Exactly solvable pieces for the spin-1/2 Heisenberg model on the pendant-spin triakis triangular lattice, J = (1, 1, 1, 1)

Spins 1/2 sit on the infinite triakis triangular lattice with one extra site hanging from every site. Its 2D cell has six sites (A, B1, B2, C, D1, D2), and A(1,0) is A shifted by (1,0) cells. Each cell's twelve bonds form four symmetry classes:
class 1, J₁ = 1: A–A(1,0), A–A(0,1), A–A(1,−1) (making a connected net)
class 2, J₂ = 1: A–B1, A–B1(−1,0), A–B1(0,−1), A–B2, A–B2(1,0), A–B2(0,1) (making a connected net)
class 3, J₃ = 1: A–C (to the pendant sites, making dimers)
class 4, J₄ = 1: B1–D1, B2–D2 (to the pendant sites, making dimers)
H = Σ J Sᵢ·Sⱼ counts each bond once, with ħ = 1. Bound the ground-state energy per site, e.

Decimal bounds are rounded outwards (lower ones down, upper ones up). Gaps and percentages come from the printed numbers.

Let cₖ be the mean of ⟨S·S⟩ over class k. The classes have 1/2, 1, 1/6 and 1/3 bonds per site, so e = (1/2)c₁ + c₂ + (1/6)c₃ + (1/3)c₄. An operator inequality on a small piece, averaged over its symmetry copies, constrains c₁, c₂, c₃ and c₄ in any state. Minimizing e under such constraints gives a lower bound. A piece's sites are numbered as listed, and a sum of spins shares its letter with its quantum number.

Single bonds allow −3/4 ≤ c₁, c₂, c₃, c₄ ≤ 1/4, so e ≥ −3/2, with the optimum c = (−3/4, −3/4, −3/4, −3/4).

Stars.
(a) On the three-arm star {A, C, A(1,0), A(−1,0)}, K = S₂+S₃+S₄ and T = S₁+K give S₁·K = (1/2)T(T+1) − (1/2)K(K+1) − 3/8, with minimum −5/4 at (K, T) = (3/2, 1) (next −3/4 at (1/2, 0), then 1/4 at (1/2, 1)). Its bonds 1–3, 1–4 (class 1) and 1–2 (class 3) give 2c₁ + c₃ ≥ −5/4, which the last optimum's −9/4 violates.
(b) On the four-arm star {B1, A, D1, A(1,0), A(0,1)}, K = S₂+S₃+S₄+S₅ and T = S₁+K give S₁·K = (1/2)T(T+1) − (1/2)K(K+1) − 3/8, with minimum −3/2 at (K, T) = (2, 3/2) (next −1 at (1, 1/2), then 0 at (0, 1/2)). Its bonds 1–2, 1–4, 1–5 (class 2) and 1–3 (class 4) give 3c₂ + c₄ ≥ −3/2, which the last optimum's −3 violates.
(c) On the seven-arm star {A, C, A(1,0), A(−1,0), A(0,1), A(0,−1), A(1,−1), A(−1,1)}, K = S₂+…+S₈ and T = S₁+K give S₁·K = (1/2)T(T+1) − (1/2)K(K+1) − 3/8, with minimum −9/4 at (K, T) = (7/2, 3) (next −7/4 at (5/2, 2), then −5/4 at (3/2, 1)). Its bonds 1–3, 1–4, 1–5, 1–6, 1–7, 1–8 (class 1) and 1–2 (class 3) give 6c₁ + c₃ ≥ −9/4, which the last optimum's −21/4 violates.
By (a), (b) and (c), e = (1/8)(2c₁ + c₃) + (1/3)(3c₂ + c₄) + (1/24)(6c₁ + c₃) ≥ −5/32 − 1/2 − 3/32 = −3/4, now at c = (−1/4, −1/4, −3/4, −3/4).

Simplices gain nothing, as c = (−1/4, −1/4, −3/4, −3/4) still satisfies all 3 inequalities kept for these pieces, which aren't listed here.

Complete multipartite pieces gain nothing, as c = (−1/4, −1/4, −3/4, −3/4) still satisfies all 5 inequalities kept for these pieces, which aren't listed here.

Pieces with weighted inner bonds.
(d) On the tailed triangle {A, C, A(1,0), A(0,1)}, K = S₃+S₄, L = S₂+K and T = S₁+L give 2S₁·L + S₃·S₄ = T(T+1) − L(L+1) + (1/2)K(K+1) − 3/2, with minimum −9/4 at (K, L, T) = (0, 1/2, 0) and (1, 3/2, 1) (next −5/4 at (1, 1/2, 0)). Its bonds 1–3, 1–4, 3–4 (class 1) and 1–2 (class 3), counted with their weights, give 5c₁ + 2c₃ ≥ −9/4, which the last optimum's −11/4 violates.
(e) On the 5-site piece {B1, D1, A, A(1,0), A(0,1)}, K = S₃+S₄+S₅, L = S₂+K and T = S₁+L give 3S₁·L + S₃·S₄ + S₃·S₅ + S₄·S₅ = (3/2)T(T+1) − (3/2)L(L+1) + (1/2)K(K+1) − 9/4, with minimum −15/4 at (K, L, T) = (1/2, 1, 1/2) and (3/2, 2, 3/2) (next −9/4 at (3/2, 1, 1/2)). Its bonds 3–4, 3–5, 4–5 (class 1), 1–3, 1–4, 1–5 (class 2) and 1–2 (class 4), counted with their weights, give 3c₁ + 9c₂ + 3c₄ ≥ −15/4, which the last optimum's −21/4 violates.
By c₃ ≥ −3/4, (d) and (e), e = (1/10)c₃ + (1/30)(5c₁ + 2c₃) + (1/9)(3c₁ + 9c₂ + 3c₄) ≥ −3/40 − 3/40 − 5/12 = −17/30, now at c = (−3/20, −7/60, −3/4, −3/4).

Trial states give upper bounds.
Point the spins in a plane, with A at 0°, B1 at 120°, B2 at 240°, C at 180°, D1 at 300°, D2 at 60°, and turn them by 240° and 300° per cell along the two axes. Then c₁ = (1/6)cos 60° + (1/12)cos 120°, c₂ = (1/6)cos 120° + (1/12)cos 180°, c₃ = (1/4)cos 180° and c₄ = (1/4)cos 180°, so e ≤ −13/48 < −0.2708.
Put B1, B2 and C down and A, D1 and D2 up in every cell. Then 0 of 3, 6 of 6, 1 of 1 and 2 of 2 bonds are antiparallel, so c = (1/4, −1/4, −1/4, −1/4) and e ≤ −1/4 = −0.25.
On each antiparallel bond, with i up and j down, now apply exp(−2iθ SˣᵢSʸⱼ), and write s = sin θ, u = cos θ. These gates commute, and a partner of spin S shortens a site's mean spin by u^(2S). Summing 2S over a site's partners gives m = 7 (A), 4 (B1, B2) and 1 (C, D1, D2). With g = uᵐ⁻¹, a gated bond's ⟨S·S⟩ is multiplied by gᵢgⱼ + s(gᵢ + gⱼ), and any other's by u^(2S) for each partner that its ends don't share:
  c₁ = (1/4)u¹⁰
  c₂ = −(1/4)u⁹ − (1/4)su³ − (1/4)su⁶
  c₃ = −(1/4)u⁶ − (1/4)s − (1/4)su⁶
  c₄ = −(1/4)u³ − (1/4)s − (1/4)su³
At s = 0.32, c ≈ (0.14566, −0.27964, −0.31865, −0.36063) and e ≤ −0.3801.
Or isolate the bonds {A, C}, {B1, D1} and {B2, D2}, repeated in every cell. Rotation-averaged ground states make all other bonds vanish. So e ≤ (−3 × 3/4)/6 = −3/8 = −0.375.

Each row keeps the pieces above it, except in the last column. Gaps run from the exact fractions above to the −0.3801 of the gated state, relative to its magnitude.
pieces added | inequalities kept for these pieces (the strongest for each left side) | e ≥ | gap | e ≥ from these and single bonds
single bonds | 8 | −1.5000 | 295% | −1.5000
stars | 16 | −0.7500 | 97% | −0.7500
simplices | 3 | −0.7500 | 97% | −0.7500
complete multipartite pieces | 5 | −0.7500 | 97% | −1.0000
pieces with weighted inner bonds | 48 | −0.5667 | 49% | −0.5667
The last column also rests on:
  c₁ + 2c₂ ≥ −3/4, from equal weights on the triangle {A, B1, A(0,1)}
  2c₁ + 4c₂ ≥ −5/2, from equal weights on the complete bipartite graph of 2 + 3 sites {A, A(1,0), B1, A(0,1), B2(1,0)}
  for simplices, e = (1/6)c₃ + (1/3)c₄ + (1/2)(c₁ + 2c₂) ≥ −1/8 − 1/4 − 3/8 = −3/4
  for complete multipartite pieces, e = (1/6)c₃ + (1/3)c₄ + (1/4)(2c₁ + 4c₂) ≥ −1/8 − 1/4 − 5/8 = −1
Of the inequalities kept in all rows together, 65 aren't printed above, as no bound in the table needs them.

So −0.5667 ≤ e ≤ −0.3801. The gated state leaves slack 0.4314 in c₃ ≥ −3/4, 2.3410 in (d) and 0.5883 in (e). Multiplied by 1/10, 1/30 and 1/9, that is 23%, 42% and 35% of the gap of 0.1866. With e ≤ −0.3801, single bonds and the lettered inequalities force c₁ ≥ −0.417; −0.584 ≤ c₂ ≤ 0.085.

Varying J₄ alone also uses:
  6c₂ + c₃ ≥ −9/4, from equal weights on the seven-arm star {A, B1, B2, C, B1(−1,0), B1(0,−1), B2(1,0), B2(0,1)}
  2c₁ + 3c₂ + 2c₃ ≥ −9/4, from weights 2 (1–2, 1–3, 1–4) and 1 (3–4) on the tailed triangle {A, C, B1, A(1,0)}
  5c₁ + 6c₂ ≥ −9/4, from weights 1 (1–2, 1–3, 1–4, 1–5, 1–6, 2–3, 2–4, 2–5, 2–6, 3–4, 5–6) on the 6-site piece {A, A(1,0), B1, A(0,1), B2(1,0), A(1,−1)}
  15c₁ + 2c₃ ≥ −15/4, from weights 2 (1–2, 1–3, 1–4, 1–5, 1–6, 1–7, 1–8) and 1 (3–4, 5–6, 7–8) on the 8-site piece {A, C, A(1,0), A(0,1), A(−1,0), A(−1,1), A(0,−1), A(1,−1)}
The bound is then a broken line:
J₄ | optimal c | e ≥
0 to 7/12 | (−9/76, −21/76, −45/76, −23/76) | −33/76 − (23/228)J₄
7/12 to 43/56 | (−21/124, −29/124, −75/124, −47/124) | −13/31 − (47/372)J₄
43/56 to 1 | (−3/20, −3/20, −3/4, −13/20) | −7/20 − (13/60)J₄
1 to 2 | (−3/20, −7/60, −3/4, −3/4) | −19/60 − (1/4)J₄